Seven quantum particles joined as a network of 12 bonds: bounds from springs

Seven distinguishable particles of mass 1 move in the two-dimensional continuum at zero total momentum. They are bonded along 13, 17, 24, 25, 26, 36, 37, 45, 46, 47, 56, 57, and H = Σpᵢ²/2mᵢ + Σ_bonds v(r), with ħ = 1. Bound the ground-state energy E for v = −1/r and v = r^(3/2).

Bounds are rounded outwards (lower ones down, upper ones up), and the constants in their formulas in the safe direction. Percentages come from the printed numbers.

If the kinetic energy is at least Σap², with each p conjugate to its bond, then E is at least the sum of the lowest levels e(a) of ap² + v. The naive split divides each particle's 1/2m equally among its bonds. Any springs kr²/2 on the bonds give a split that wastes nothing: if their ground state has ⟨r²⟩ = D on a bond, then a = kD²/2 and p = Σₗ⟨rₗ·r⟩pₗ/⟨r²⟩ (optimized Hall–Post). In the tables D, a and e are rounded down in turn, and sums count each bond of a row. For k = 1 the normal modes' z = ω² solve (z − 5)(z⁵ − 19z⁴ + 138z³ − 474z² + 755z − 427) = 0, and are 1.22, 3.32, 3.66, 4.77, 5, 6.03, so Σω = ΣD ≈ 11.72.
bonds | naive a | D | a
13 | 1/4 + 1/6 = 5/12 | 1.100853 | 0.605938
17 | 1/4 + 1/8 = 3/8 | 1.076618 | 0.579553
24, 25 | 1/6 + 1/8 = 7/24 | 0.960027 | 0.460825
26 | 1/6 + 1/8 = 7/24 | 0.963627 | 0.464288
36 | 1/6 + 1/8 = 7/24 | 1.044158 | 0.545132
37 | 1/6 + 1/8 = 7/24 | 0.977739 | 0.477986
45 | 1/8 + 1/8 = 1/4 | 0.894427 | 0.399999
46, 56 | 1/8 + 1/8 = 1/4 | 0.910131 | 0.414169
47, 57 | 1/8 + 1/8 = 1/4 | 0.959114 | 0.459949

For v = −1/r, scaling gives e(a) = −1/a. The best springs obey k ∝ 1/D^(3/2), solved by iteration (0.06 s) and rounded.
bond | naive e | e at k = 1 | tuned k | D | a | e
13 | −2.400 | −1.651 | 0.46 | 1.5578 | 0.5581 | −1.792
17 | −2.667 | −1.726 | 0.49 | 1.4919 | 0.5453 | −1.834
24 (×2) | −3.429 | −2.171 | 0.86 | 1.0269 | 0.4534 | −2.206
26 | −3.429 | −2.154 | 0.84 | 1.0426 | 0.4565 | −2.191
36 | −3.429 | −1.835 | 0.62 | 1.2796 | 0.5075 | −1.971
37 | −3.429 | −2.093 | 0.66 | 1.2295 | 0.4988 | −2.005
45 | −4.000 | −2.501 | 1 | 0.9304 | 0.4328 | −2.311
46 (×2) | −4.000 | −2.415 | 0.95 | 0.9632 | 0.4406 | −2.270
47 (×2) | −4.000 | −2.175 | 0.81 | 1.0695 | 0.4632 | −2.159
Summing over bonds gives E ≥ −42.212 (naive), −25.482 (k = 1) and −25.374 (tuned k). Parabolas α + 1.55 kr²/2 that touch v lie above it, so envelope theory gives Σα + Σω ≤ −19.025 + 10.189 × √1.55, and E ≤ −6.339. A Gaussian with variances sD has ⟨H⟩ ≤ 2.5471/s − 14.246/√s, so E ≤ −19.919 at s = 0.128. Write it as exp(−ρ²/4s). Any function of this hyperradius ρ sees at most −0.84904∇² − 46.188/ρ in 12 dimensions, the operator that reproduces those terms, so E ≤ −20.765.
Thus −25.374 ≤ E ≤ −20.765. Relative to the best upper bound, the three splits fall short by 103%, 23% and 22%, and the envelope misses by 69%. Tuning the springs closes 2% of the gap left at k = 1.

For v = r^(3/2), scaling gives e(a) ≥ 1.88446 a^(3/7). The best springs obey k ∝ 1/D^(1/4), solved by iteration (0.05 s) and rounded.
bond | naive e | e at k = 1 | tuned k | D | a | e
13 | 1.294 | 1.520343 | 0.94 | 1.131095 | 0.601306 | 1.515352
17 | 1.237 | 1.491610 | 0.95 | 1.103084 | 0.577977 | 1.489870
24 (×2) | 1.111 | 1.352035 | 0.98 | 0.967952 | 0.459096 | 1.349859
26 | 1.111 | 1.356380 | 0.98 | 0.971990 | 0.462934 | 1.354683
36 | 1.111 | 1.452978 | 0.96 | 1.061952 | 0.541316 | 1.448610
37 | 1.111 | 1.373388 | 0.97 | 0.995525 | 0.480668 | 1.376685
45 | 1.040 | 1.272450 | 1 | 0.898026 | 0.403225 | 1.276838
46 (×2) | 1.040 | 1.291576 | 1 | 0.914353 | 0.418020 | 1.296709
47 (×2) | 1.040 | 1.350933 | 0.98 | 0.968572 | 0.459684 | 1.350599
Summing over bonds gives E ≥ 13.286 (naive), 16.456237 (k = 1) and 16.456372 (tuned k). Parabolas α + 1.64 kr²/2 that touch v lie above it, so envelope theory gives Σα + Σω ≤ 2.470 + 11.572 × √1.64, and E ≤ 17.290. A Gaussian with variances sD has ⟨H⟩ ≤ 2.89280/s + 18.3809 s^(3/4), so E ≤ 16.474 at s = 0.41. Functions of its hyperradius see at most −0.964267∇² + 2.89513 ρ^(3/2) in 12 dimensions, so E ≤ 16.470.
Thus 16.456372 ≤ E ≤ 16.470. Relative to the best upper bound, the three splits fall short by 19%, 0.084% and 0.083%, and the envelope misses by 5.0%. Tuning the springs closes under 1% of the gap left at k = 1.